Bound states of a waveguide junction with four leads

· · ← A · · ·
· · · B · · ↑
· · C D E F G
· · · H · · ·
· · I J K · ·
L M N · O → ·
↓ · · · · · ·

The lettered columns are 2, 3, 2, 2, 2, 3 and 2 wide, and the rows, from the top, 2, 3, 2, 2, 3 and 3 high. Each arrow continues its row or column to infinity. With hard walls, bound the eigenvalues λₙ of −∇² below the continuum.

Bounds are rounded outwards (lower ones down, upper ones up).

The leads are 2 and 3 wide, so the continuum's edge is π²/9 = 1.096623. Cutting off the leads and separating these pieces, with Neumann conditions on all sides that aren't entirely wall, can only lower any level that lies below the edge:

piece | size | hard on | levels/π²
A | 2×2 | right, top | too high: (1/4)² + (1/4)² = 1/8
B | 2×3 | left, right | too high: (1/2)² + 0 = 1/4
CD | 4×2 | left | (1/8)² + 0 = 1/64; too high: (3/8)² + 0 = 9/64
EF | 5×2 | bottom, top | too high: 0 + (1/2)² = 1/4
G | 2×2 | right, bottom | too high: (1/4)² + (1/4)² = 1/8
H | 2×2 | left, right | too high: (1/2)² + 0 = 1/4
IJK | 6×3 | left, right | (1/6)² + 0 = 1/36; too high: (1/3)² + 0 = 1/9
L | 2×3 | left, top | (1/4)² + (1/6)² = 13/144; too high: (1/4)² + (1/2)² = 5/16
M | 3×3 | bottom, top | too high: 0 + (1/3)² = 1/9
N | 2×3 | right, bottom | (1/4)² + (1/6)² = 13/144; too high: (1/4)² + (1/2)² = 5/16
O | 2×3 | left, bottom | (1/4)² + (1/6)² = 13/144; too high: (1/4)² + (1/2)² = 5/16

With five values below 1/9, at most five levels lie there. Hard walls around LMN give 58/441, too high to show binding.

Hersch's method gives each shared border its own number p, and adds p∫ψ² over that border to the energy on one side and −p∫ψ² on the other, which changes nothing in total. Each rectangle then separates into intervals with these Robin coefficients at their ends (∞ at walls, 0 at leads), and the lettered part's energy is at least the lowest rectangle's level. The table gives each interval's two coefficients and its ground state, with rounded constants and coordinates measured within the rectangle, and adds up the exact levels, each rounded down.

cell | x ends: ground state | y ends: ground state | level ≥
A | (0, ∞): cos(πx/4) | (−0.32, ∞): sin(0.501(2−y)) | 0.616 + 0.251 = 0.867
B | (∞, ∞): sin(πx/2) | (−1.26, 0.32): cosh(1.26(3−y) + 0.26) | 2.467 − 1.590 = 0.877
C | (∞, −1.28): sinh(1.26x) | (∞, ∞): sin(πy/2) | −1.598 + 2.467 = 0.869
D | (1.28, 1.26): cos(0.936x − 0.94) | (−0.37, 1.26): sinh(0.115(2−y) + 0.092) | 0.875 − 0.014 = 0.861
E | (−1.26, 1.26): exp(−1.26x) | (∞, ∞): sin(πy/2) | −1.588 + 2.467 = 0.879
F | (−1.26, 0.32): cosh(1.26(3−x) + 0.26) | (∞, ∞): sin(πy/2) | −1.590 + 2.467 = 0.877
G | (−0.32, ∞): sin(0.501(2−x)) | (∞, 0): sin(πy/4) | 0.251 + 0.616 = 0.867
H | (∞, ∞): sin(πx/2) | (−1.26, 0.37): cosh(1.27(2−y) + 0.30) | 2.467 − 1.610 = 0.857
I | (∞, −0.24): sin(0.593x) | (0.45, ∞): sin(0.712(3−y)) | 0.351 + 0.506 = 0.857
J | (0.24, 0.06): cos(0.369x − 0.58) | (∞, 1.26): sin(0.849y) | 0.136 + 0.721 = 0.857
K | (−0.06, ∞): sin(0.745(2−x)) | (0.05, ∞): sin(0.554(3−y)) | 0.555 + 0.306 = 0.861
L | (∞, −0.03): sin(0.766x) | (0, ∞): cos(πy/6) | 0.586 + 0.274 = 0.860
M | (0.03, −0.44): cosh(0.485x + 0.062) | (∞, ∞): sin(πy/3) | −0.235 + 1.096 = 0.861
N | (0.44, ∞): sin(0.994(2−x)) | (∞, −0.45): sinh(0.354y) | 0.987 − 0.126 = 0.861
O | (∞, 0): sin(πx/4) | (∞, −0.05): sin(0.490y) | 0.616 + 0.239 = 0.855

The lowest is 0.855, which is below the edge and decides nothing.

Cut each lead off. A hard wall at the cut raises the levels. A Robin wall with the coefficient κ = √(t − ε), where t is that lead's threshold, can only lower any level that lies below the energy ε. With ε at the edge, finite elements (Lehmann–Goerisch from below, Ritz from above) bracket the count:

lead kept, in widths | Robin levels ≥ | hard levels ≤ | count | time
0 | 1.094, 1.227 | 1.112 | 0 to 1 | 0.5 s
1/2 | 1.099 | 1.107 | 0 | 0.4 s
3/2 | 1.099 | 1.104 | 0 | 0.5 s

So no level lies below the edge.